Closed-walk bounds for the Kitaev model on a three-coordinated hexagonal net, K = (2, 3)

Spins 1/2, with their three Pauli matrices Γ, sit on an infinite three-coordinated hexagonal net. Its 3D cell has twelve sites (A1 to A12), and A5(1,0,1) is A5 shifted by (1,0,1) cells. Each cell's 18 bonds form two symmetry classes:
class 1, K₁ = 2: A1–A2, A3–A6, A4–A5, A7–A12, A8–A10, A9–A11 (making dimers)
class 2, K₂ = 3: A1–A5(1,0,1), A1–A6(−1,−1,−1), A2–A3, A2–A4, A3–A7, A4–A10(0,1,−1), A5–A8, A6–A12(0,−1,−1), A7–A9, A8–A11(−1,−2,−1), A9–A10(0,1,2), A11–A12(−1,0,1) (making chains)
A site uses a different Γ for each of its bonds in H = Σ K ΓᵢΓⱼ. Bound the ground-state energy per site, e, without assuming a flux sector.

Bounds are rounded outwards (lower ones down, upper ones up). Gaps come from the printed bounds.

Kitaev's mapping turns H into free Majorana fermions with conserved bond signs uᵢⱼ = −uⱼᵢ = ±1. For the best signs, e = −⟨|ε|⟩/2, averaged over the eigenvalues ε of Mᵢⱼ = iKuᵢⱼ. Row sums show |ε| ≤ 8. The moments μₙ = ⟨εⁿ⟩ count closed walks, and odd loops cancel against their reverses. Let w₁, w₂, w₃, w₄ be the mean product of iu around these loops, from −1 (π flux) to 1:
w₁: A1–A2–A3–A6–A12(0,−1,−1)–A7(0,−1,−1)–A9(0,−1,−1)–A11(0,−1,−1)–A8(1,1,0)–A10(1,1,0)–A4(1,0,1)–A5(1,0,1), two dodecagons a cell
w₂: A1–A2–A3–A7–A9–A10(0,1,2)–A4(0,0,3)–A2(0,0,3)–A1(0,0,3)–A6(−1,−1,2)–A12(−1,−2,1)–A11(0,−2,0)–A8(1,0,1)–A5(1,0,1), six 14-site loops a cell
w₃: A1–A2–A3–A7–A12–A6(0,1,1)–A3(0,1,1)–A2(0,1,1)–A1(0,1,1)–A6(−1,0,0)–A12(−1,−1,−1)–A7(−1,−1,−1)–A3(−1,−1,−1)–A6(−1,−1,−1), six 14-site loops a cell
w₄: A1–A2–A3–A7–A9–A11–A12(−1,0,1)–A7(−1,0,1)–A3(−1,0,1)–A6(−1,0,1)–A12(−1,−1,0)–A11(0,−1,−1)–A8(1,1,0)–A10(1,1,0)–A4(1,0,1)–A5(1,0,1), twelve 16-site loops a cell
With ΣK² = 22 at A1,
  μ₂ = 22
  μ₄ = 790
  μ₆ = 32788
  μ₈ = 1462918
  μ₁₀ = 68210332
  μ₁₂ = 3276817948 + 186624w₁
  μ₁₄ = 160872561256 + 40497408w₁ + 29760696w₂ + 5878656w₃
  μ₁₆ = 8029726303174 + 5303854080w₁ + 6530347008w₂ + 1424314368w₃ + 120932352w₄

Cauchy–Schwarz gives e ≥ −√μ₂/2 ≥ −2.3453. An even polynomial that touches t = |ε| from above at 3 and 7 uses more:
  53361 + 9223t² − 137t⁴ + t⁶ − 42000t = (t − 3)²(t − 7)²(121 + 20t + t²) ≥ 0.
Averaging gives 42000⟨|ε|⟩ ≤ 180825 for any flux. So e ≥ −2411/1120 > −2.1527.

For a trial sector, take u = 1 along each bond as listed, but −1 on A1–A2 and A1(0,0,1)–A2(0,0,1), repeated by (1,0,0), (0,1,0) and (0,0,2). Then w₁ = −1, w₂ = 1, w₃ = 1 and w₄ = −1, and this sector has μ₄ = 790 and μ₆ = 32788. Hölder's inequality gives e ≤ −√(μ₂³/μ₄)/2 ≤ −1.8356, and polynomials under |ε| of degree 8, 12, 16, 20 and 32 give −1.9864, −2.0302, −2.0531, −2.0651 and −2.0776. An uncertified band sum is −2.0850.

Any even polynomial above |ε| on [0, 8] bounds e from below once every loop is given its worst flux. A linear program picks one of each degree, and Sturm's theorem checks it. The last two columns describe the uncertified optimum, and like the gap they use the loop relations.
degree | loop types | e ≥ | with loop relations | relative gap to −2.0776 | touches at t | w₁, w₂, w₃, w₄
2 | 0 | −2.3453 | −2.3453 | 13% | 4.7 | –
4 | 0 | −2.2258 | −2.2258 | 7.1% | 3.8, 8.0 | –
6 | 0 | −2.1473 | −2.1473 | 3.4% | 2.7, 6.6 | –
8 | 0 | −2.1289 | −2.1289 | 2.5% | 2.4, 6.1, 8.0 | –
10 | 0 | −2.1093 | −2.1093 | 1.5% | 1.9, 5.1, 7.0 | –
12 | 1 | −2.1034 | −2.1034 | 1.2% | 1.7, 4.7, 6.8, 8.0 | −1
14 | 3 | −2.0972 | −2.0972 | 0.94% | 1.5, 4.2, 6.1, 7.2 | −1, 1, 1
16 | 4 | −2.0951 | −2.0951 | 0.84% | 1.4, 3.9, 5.8, 7.1, 8.0 | −1, 1, 1, −1
18 | 13 | −2.0929 | −2.0926 | 0.72% | 1.3, 3.5, 5.2, 6.6, 7.4 | −1, 1, 1, −1
20 | 26 | −2.0922 | −2.0915 | 0.67% | 1.2, 3.3, 4.9, 6.4, 7.3, 8.0 | −1, 1, 1, −1
The 158 loop relations at degree 20 are among the linear inequalities that follow when two loops' signs fix that of a third.

The best lower bound is the table's entry for degree 20 with loop relations, from a separate polynomial that isn't printed. So −2.0915 ≤ e ≤ −2.0776. The 0.0139 between the bounds is too wide for this energy argument to fix the sign of w₁, w₂ or w₃. Only w₁, w₂ and w₃ were tested in this way.